Metropolis dynamics of the antiferromagnetic Ising chain in a field

Each site of an infinite chain has a spin + or −. A configuration's weight has a factor 1/4 for each pair of equal neighbours and 2 for each + spin. Each site flips at the rate min(1, new weight/old weight). Bound the generator's gap Δ in equilibrium.

All bounds are rounded outwards (lower ones down, upper ones up). The percentage width comes from the printed bounds, as does the percentage after “at least”, which is rounded down.

Minus the generator is H = Σhᵢ, where hᵢ flips site i (the dot), and is a projector times the sum g of its two rates:
context | + → − | − → + | g
+·+ | 1 | 1/8 | 9/8
+·− −·+ | 1/2 | 1 | 3/2
−·− | 1/32 | 1 | 33/32

Path coupling gives Δ ≥ κ if a one-site difference between two copies always heals faster, by κ, than it spreads. It spreads to a neighbour at the difference of that neighbour's two flip rates. The worst contexts, one for each net rate:
context | healing rate | spreading rates at offsets −1,1 | net
++·−− | 3/2 | 1/2, 0 | 1
−+·+− | 9/8 | 15/32, 15/32 | 3/16
++·+− | 9/8 | 1/2, 15/32 | 5/32
++·++ | 9/8 | 1/2, 1/2 | 1/8
+−·−+ | 33/32 | 7/8, 7/8 | −23/32
So it fails.

On 2 free sites (in parentheses) between fixed ones, the nonzero blocks of H are
+(++,+−,−+,−−)+: [[16,−8,−8,0], [−1,5,0,−4], [−1,0,5,−4], [0,−8,−8,16]]/8, eigenvalues 0, 5/8, 2, 21/8
+(++,+−,−+,−−)− (and 1 more with this spectrum): [[48,−16,−32,0], [−32,48,0,−16], [−4,0,5,−1], [0,−32,−32,64]]/32, characteristic polynomial x(128x³ − 660x² + 1008x − 429), eigenvalues 0, 0.711, 1.75, 2.70
−(++,+−,−+,−−)−: [[32,−16,−16,0], [−32,33,0,−1], [−32,0,33,−1], [0,−32,−32,64]]/32, characteristic polynomial x(32x − 33)(32x² − 129x + 129), eigenvalues 0, 33/32, (129 − √129)/64, (129 + √129)/64

On 3 free sites, the nonzero blocks of H are
+(+++,++−,+−+,+−−,−++,−+−,−−+,−−−)+: [[96,−32,−32,0,−32,0,0,0], [−4,52,0,−16,0,−32,0,0], [−4,0,36,−16,0,0,−16,0], [0,−32,−32,80,0,0,0,−16], [−4,0,0,0,52,−32,−16,0], [0,−4,0,0,−4,9,0,−1], [0,0,−32,0,−32,0,80,−16], [0,0,0,−32,0,−32,−32,96]]/32, eigenvalues 0, 0.435, (33 − √177)/16, 1.58, 2.25, …
+(+++,++−,+−+,+−−,−++,−+−,−−+,−−−)− (and 1 more with this spectrum): [[80,−16,−32,0,−32,0,0,0], [−32,80,0,−16,0,−32,0,0], [−4,0,21,−1,0,0,−16,0], [0,−32,−32,80,0,0,0,−16], [−4,0,0,0,36,−16,−16,0], [0,−4,0,0,−32,37,0,−1], [0,0,−32,0,−32,0,65,−1], [0,0,0,−32,0,−32,−32,96]]/32, eigenvalues 0, 0.509, 1.36, 1.74, 2.14, …
−(+++,++−,+−+,+−−,−++,−+−,−−+,−−−)−: [[64,−16,−32,0,−16,0,0,0], [−32,64,0,−16,0,−16,0,0], [−4,0,6,−1,0,0,−1,0], [0,−32,−32,65,0,0,0,−1], [−32,0,0,0,64,−16,−16,0], [0,−32,0,0,−32,65,0,−1], [0,0,−32,0,−32,0,65,−1], [0,0,0,−32,0,−32,−32,96]]/32, eigenvalues 0, 0.549, 1.31, 1.98, 2.06, …

A short certificate, checked exactly, is M = {h₁,h₂} + ΣᵢΣ_P aᵢ(P) g(P) Pᵢ ≥ 0, where h = Σg(P) P, with one projector P for each context:
context | g | a₁, a₂ | g − Σa
+·+ | 9/8 | 0.5, 0.5 | 0.125
+·− | 3/2 | 0.88, 0.5 | 0.12
−·+ | 3/2 | 0.5, 0.88 | 0.12
−·− | 33/32 | 0.45, 0.46 | 0.12125
The anticommutators have total weight 1 at distance 1, as in H², and farther terms commute and have products ≥ 0. So the translates of M add up to at most H² − 0.12H, and Δ ≥ 0.12.

The transfer matrix on +, − is [[2,4], [8,1]]/4. From 8x² − 6x − 15 = 0 its top eigenvalue is (3 + √129)/8, with left vector (1, 0.6474) and right (1, 1.295). Unrounded, these give P(++) = 0.152, P(+−) = 0.392, P(−+) = 0.392, P(−−) = 0.064.

Upper bounds. A test function Σₓe^(ikx)uₓ gives Δ ≤ f/S, its Dirichlet form over its variance, per site. Below, [w] is 1 where the string w occurs and 0 elsewhere. For u = spin at k = π, f sums probability × rate × |change|² over one direction of each move that contributes: +(−→+)+ 0.338 × 1/8 × 4; +(−→+)− 0.0547 × 1 × 4; −(−→+) 0.0635 × 1 × 4. S is the Fourier sum of the covariances at all distances, and both come from unrounded values. The best few distinct bounds from each length of string, with k the best multiple of π/2 or π/3 for each u:
u | mean | covariance at distance 0, 1, … | k | S | f | Δ ≤
spin | 0.0880 | 0.992, −0.578, 0.336 | π | 3.76 | 0.642 | 0.171
[++] | 0.152 | 0.129, 0.0193, −0.0112 | 2π/3 | 0.133 | 0.152 | 1.15
[+−] | 0.392 | 0.238, −0.154, 0.0897 | π | 0.976 | 0.270 | 0.277
[+−+] | 0.338 | 0.224, −0.114, 0.0956 | π | 0.910 | 0.165 | 0.182
[−+−] | 0.283 | 0.203, −0.0802, 0.0956 | π | 0.8210 | 0.1926 | 0.235
[+−+−] | 0.244 | 0.184, −0.0594, 0.0919, −0.0594 | π | 0.771 | 0.227 | 0.295
Optimizing u on 2, 3, 4, 7, 9 sites (2, 4, 8, 64, 256 parameters, 0.6 s) gives Δ ≤ 0.1709, 0.16905, 0.16896, 0.16894, 0.16894 at k = π.

Lower bounds. Let εₘ be the least nonzero level of m consecutive terms with the worst fixed boundary. Terms more than 1 apart commute, so their products are ≥ 0, and ‖h‖ ≤ 3/2. Squaring the block and adding its translates, as Knabe did, then gives Δ ≥ (mεₘ − 3/2)/(m − 1). Gosset and Mozgunov's weights j(m + 1 − j) on the terms give (75/77)(ε₈ − 1/10) at m = 8. More flexibly, a semidefinite program makes Σᵢⱼhᵢhⱼ/(m − |i − j|) − γΣhᵢ/m + Y⊗1 − 1⊗Y ≥ 0 on the block, where Y acts on the excited states of m − 1 terms, within each class of strings that they connect. Over all translates Y cancels and only distant products are missing, so H² ≥ γH and Δ ≥ γ.
m | largest matrix | εₘ ≥ | that boundary | Knabe | Gosset–Mozgunov | unknowns in Y | γ | seconds
2 | 4 | 5/8 | +…+ | none | none | 4 | 0.129 | 0.02
3 | 8 | 0.4354 | +…+ | none | none | 24 | 0.1648 | 0.02
4 | 16 | 0.3598 | +…+ | none | 0.0711 | 112 | 0.1671 | 0.04
5 | 32 | 0.3003 | +…+ | 0.000375 | 0.0940 | 480 | 0.16801 | 0.1
6 | 64 | 0.2709 | +…+ | 0.0250 | 0.114 | 1984 | 0.16849 | 2
7 | 128 | 0.2465 | +…+ | 0.0375 | 0.1215 | 8064 | 0.16869 | 75
8 | 256 | 0.2320 | +…+ | 0.0508 | 9/70 | – | not run | 0.1

What mattered at m = 6. Each version of that inequality is limited by a worst block state (uncertified), whose products at distance 0, 1, … add up to about the best γ, in units of its energy. With Y = 0 it has 7, 17, 26, 26, 17, 7% of its energy on successive terms, whereas Y forces equal shares.
version | % of its energy in the leading contexts | products by distance | γ
Y = 0 | +·−: 34, −·+: 34, +·+: 25, −·−: 7 | 1.3751, −1.3325, 0.0098, 0.0002, ≈0, ≈0 | 0.0525
no products beyond distance 1 | +·−: 31, −·+: 31, +·+: 27, −·−: 11 | 1.349, −1.195 | 0.154
full | +·−: 31.5, −·+: 31.5, +·+: 27.8, −·−: 9.2 | 1.353, −1.193, 0.009, 0.0002, 0.0001, 0.0001 | 0.16849

So 0.16869 ≤ Δ ≤ 0.16894, a width of 0.15% of the upper bound. The level ε₈ exceeds Δ by at least 37%.